Local energies for hard-core bosons on a graph of eight sites and 16 bonds

The bonds ⟨ij⟩ are 1–2, 1–3, 2–3, 2–4, 2–5, 2–6, 3–5, 3–6, 3–7, 4–5, 4–6, 4–8, 5–6, 5–7, 6–7, 7–8. N bosons, at most one to a site, have H = Σ [V nᵢnⱼ − t(bᵢ†bⱼ + bⱼ†bᵢ)]. Enclose the lowest eigenvalue E₀ for
  (a) N = 2; t = 1 on 2–3, 4–8, 7–8 and 3 elsewhere; V = −1 on 4–8, 7–8, 2 on 1–2, 1–3, 2–3, 2–4, 3–7 and 3 elsewhere
  (b) N = 2; t = 1; V = 8

Bounds are rounded outwards (lower ones down, upper ones up). Percentages come from the rounded numbers as printed.

(a) No off-diagonal element is positive, so by Perron–Frobenius some ground state is nonnegative and has every symmetry. Up to the site permutations (5 6) and (2 3)(4 7), the amplitudes (with their weights) are ψ₁ on 11000000 (2), ψ₂ on 10010000 (2), ψ₃ on 10001000 (2), ψ₄ on 10000001 (1), ψ₅ on 01100000 (1), ψ₆ on 01010000 (2), ψ₇ on 01001000 (4), ψ₈ on 01000010 (2), ψ₉ on 01000001 (2), ψ₁₀ on 00011000 (4), ψ₁₁ on 00010010 (1), ψ₁₂ on 00010001 (2), ψ₁₃ on 00001100 (1), ψ₁₄ on 00001001 (2). The weight w counts the configurations that share an amplitude. H is symmetric for the squared norm Σ wψ², and ⟨H⟩ = Σ wψ(Hψ)/Σ wψ². On the amplitudes, H acts as
  (Hψ)₁ = ψ₁ − 3ψ₂ − 6ψ₃ − 3ψ₅
  (Hψ)₂ = −3ψ₁ − 6ψ₃ − ψ₄ − 3ψ₆ − 3ψ₈
  (Hψ)₃ = −6ψ₁ − 6ψ₂ − 3ψ₃ − 6ψ₇
  (Hψ)₄ = −2ψ₂ − 6ψ₉
  (Hψ)₅ = −6ψ₁ + 2ψ₅ − 12ψ₇ − 6ψ₈
  (Hψ)₆ = −3ψ₂ + 2ψ₆ − 6ψ₇ − ψ₈ − ψ₉ − 6ψ₁₀
  (Hψ)₇ = −3ψ₃ − 3ψ₅ − 3ψ₆ − ψ₇ − 3ψ₈ − 3ψ₁₀ − 3ψ₁₃
  (Hψ)₈ = −3ψ₂ − 3ψ₅ − ψ₆ − 6ψ₇ − ψ₉ − 6ψ₁₀ − 3ψ₁₁
  (Hψ)₉ = −3ψ₄ − ψ₆ − ψ₈ − ψ₉ − 3ψ₁₂ − 6ψ₁₄
  (Hψ)₁₀ = −3ψ₆ − 3ψ₇ − 3ψ₈ − 3ψ₁₁ − 3ψ₁₃ − ψ₁₄
  (Hψ)₁₁ = −6ψ₈ − 12ψ₁₀ − 2ψ₁₂
  (Hψ)₁₂ = −3ψ₉ − ψ₁₁ − ψ₁₂ − 6ψ₁₄
  (Hψ)₁₃ = −12ψ₇ − 12ψ₁₀ + 3ψ₁₃
  (Hψ)₁₄ = −6ψ₉ − 2ψ₁₀ − 6ψ₁₂ − 3ψ₁₄
The row sums are −11, −16, −21, −8, −22, −15, −19, −23, −15, −16, −20, −11, −21, −17, so E₀ ≥ −23 (Gershgorin).

For any positive ψ, the lowest level is a weighted average of the entry-by-entry ratios Hψ/ψ, as the overlap of ψ with that nonnegative ground state shows. So the least ratio is a lower bound (Barta), while ⟨H⟩ is an upper bound. ψ = (3, 4, 5, 2, 6, 4, 5, 6, 2, 4, 5, 2, 5, 2) gives Hψ = (−57, −71, −87, −20, −102, −66, −95, −105, −36, −77, −88, −25, −93, −38), with ratios −19, −17.75, −17.4, −10, −17, −16.5, −19, −17.5, −18, −19.25, −17.6, −12.5, −18.6, −19. The least gives E₀ ≥ −77/4 = −19.25, and ⟨H⟩ = (−342 − 568 − 870 − 40 − 612 − 528 − 1900 − 1260 − 144 − 1232 − 440 − 100 − 465 − 152)/(18 + 32 + 50 + 4 + 36 + 32 + 100 + 72 + 8 + 64 + 25 + 8 + 25 + 8) = −8653/482 ≤ −17.9522.

ψ = (11, 13, 17, 4, 20, 13, 18, 20, 6, 15, 17, 5, 19, 7) gives Hψ = (−190, −238, −303, −62, −362, −237, −330, −367, −108, −268, −310, −82, −339, −117), with ratios of about −17.27, −18.31, −17.82, −15.5, −18.1, −18.23, −18.33, −18.35, −18, −17.87, −18.24, −16.4, −17.84, −16.71. The least gives E₀ ≥ −18.35, and ⟨H⟩ = (−4180 − 6188 − 10302 − 248 − 7240 − 6162 − 23760 − 14680 − 1296 − 16080 − 5270 − 820 − 6441 − 1638)/(242 + 338 + 578 + 16 + 400 + 338 + 1296 + 800 + 72 + 900 + 289 + 50 + 361 + 98) ≤ −18.0520.

Hence −18.35 ≤ E₀ ≤ −18.0520, a gap of 1.7% of the trial energy's depth below the best unsymmetrized configuration (at −1). Numerically (uncertified) E₀ ≈ −18.0661, so the lower bound has 95% of the slack.

(b) Now
  (Hψ)₁ = 7ψ₁ − ψ₂ − 2ψ₃ − ψ₅
  (Hψ)₂ = −ψ₁ − 2ψ₃ − ψ₄ − ψ₆ − ψ₈
  (Hψ)₃ = −2ψ₁ − 2ψ₂ − ψ₃ − 2ψ₇
  (Hψ)₄ = −2ψ₂ − 2ψ₉
  (Hψ)₅ = −2ψ₁ + 8ψ₅ − 4ψ₇ − 2ψ₈
  (Hψ)₆ = −ψ₂ + 8ψ₆ − 2ψ₇ − ψ₈ − ψ₉ − 2ψ₁₀
  (Hψ)₇ = −ψ₃ − ψ₅ − ψ₆ + 6ψ₇ − ψ₈ − ψ₁₀ − ψ₁₃
  (Hψ)₈ = −ψ₂ − ψ₅ − ψ₆ − 2ψ₇ − ψ₉ − 2ψ₁₀ − ψ₁₁
  (Hψ)₉ = −ψ₄ − ψ₆ − ψ₈ − ψ₉ − ψ₁₂ − 2ψ₁₄
  (Hψ)₁₀ = −ψ₆ − ψ₇ − ψ₈ + 7ψ₁₀ − ψ₁₁ − ψ₁₃ − ψ₁₄
  (Hψ)₁₁ = −2ψ₈ − 4ψ₁₀ − 2ψ₁₂
  (Hψ)₁₂ = −ψ₉ − ψ₁₁ + 8ψ₁₂ − 2ψ₁₄
  (Hψ)₁₃ = −4ψ₇ − 4ψ₁₀ + 8ψ₁₃
  (Hψ)₁₄ = −2ψ₉ − 2ψ₁₀ − 2ψ₁₂ − ψ₁₄
The row sums are 3, −6, −7, −4, 0, 1, 0, −9, −7, 1, −8, 4, 0, −7, so E₀ ≥ −9.

ψ = (2, 5, 5, 5, 2, 2, 2, 6, 6, 2, 5, 2, 2, 5) gives Hψ = (−3, −25, −23, −22, −8, −9, −7, −28, −31, −8, −24, −5, 0, −25), with ratios of about −1.5, −5, −4.6, −4.4, −4, −4.5, −3.5, −4.67, −5.17, −4, −4.8, −2.5, 0, −5. The least gives E₀ ≥ −31/6 ≥ −5.1667, and ⟨H⟩ = (−12 − 250 − 230 − 110 − 16 − 36 − 56 − 336 − 372 − 64 − 120 − 20 − 250)/(8 + 50 + 50 + 25 + 4 + 8 + 16 + 72 + 72 + 16 + 25 + 8 + 4 + 50) = −78/17 ≤ −4.5882.

ψ = (4, 12, 11, 12, 5, 5, 5, 15, 17, 5, 13, 5, 4, 14) gives Hψ = (−11, −58, −53, −58, −18, −24, −15, −72, −82, −21, −60, −18, −8, −68), with ratios of about −2.75, −4.83, −4.82, −4.83, −3.6, −4.8, −3, −4.8, −4.82, −4.2, −4.62, −3.6, −2, −4.86. The least gives E₀ ≥ −34/7 ≥ −4.8572, and ⟨H⟩ = (−88 − 1392 − 1166 − 696 − 90 − 240 − 300 − 2160 − 2788 − 420 − 780 − 180 − 32 − 1904)/(32 + 288 + 242 + 144 + 25 + 50 + 100 + 450 + 578 + 100 + 169 + 50 + 16 + 392) = −3059/659 ≤ −4.6418.

Hence −4.8572 ≤ E₀ ≤ −4.6418, a gap of 4.6% of the trial energy's depth below the best unsymmetrized configuration (at 0). Numerically E₀ ≈ −4.6757, so the lower bound has 84% of the slack.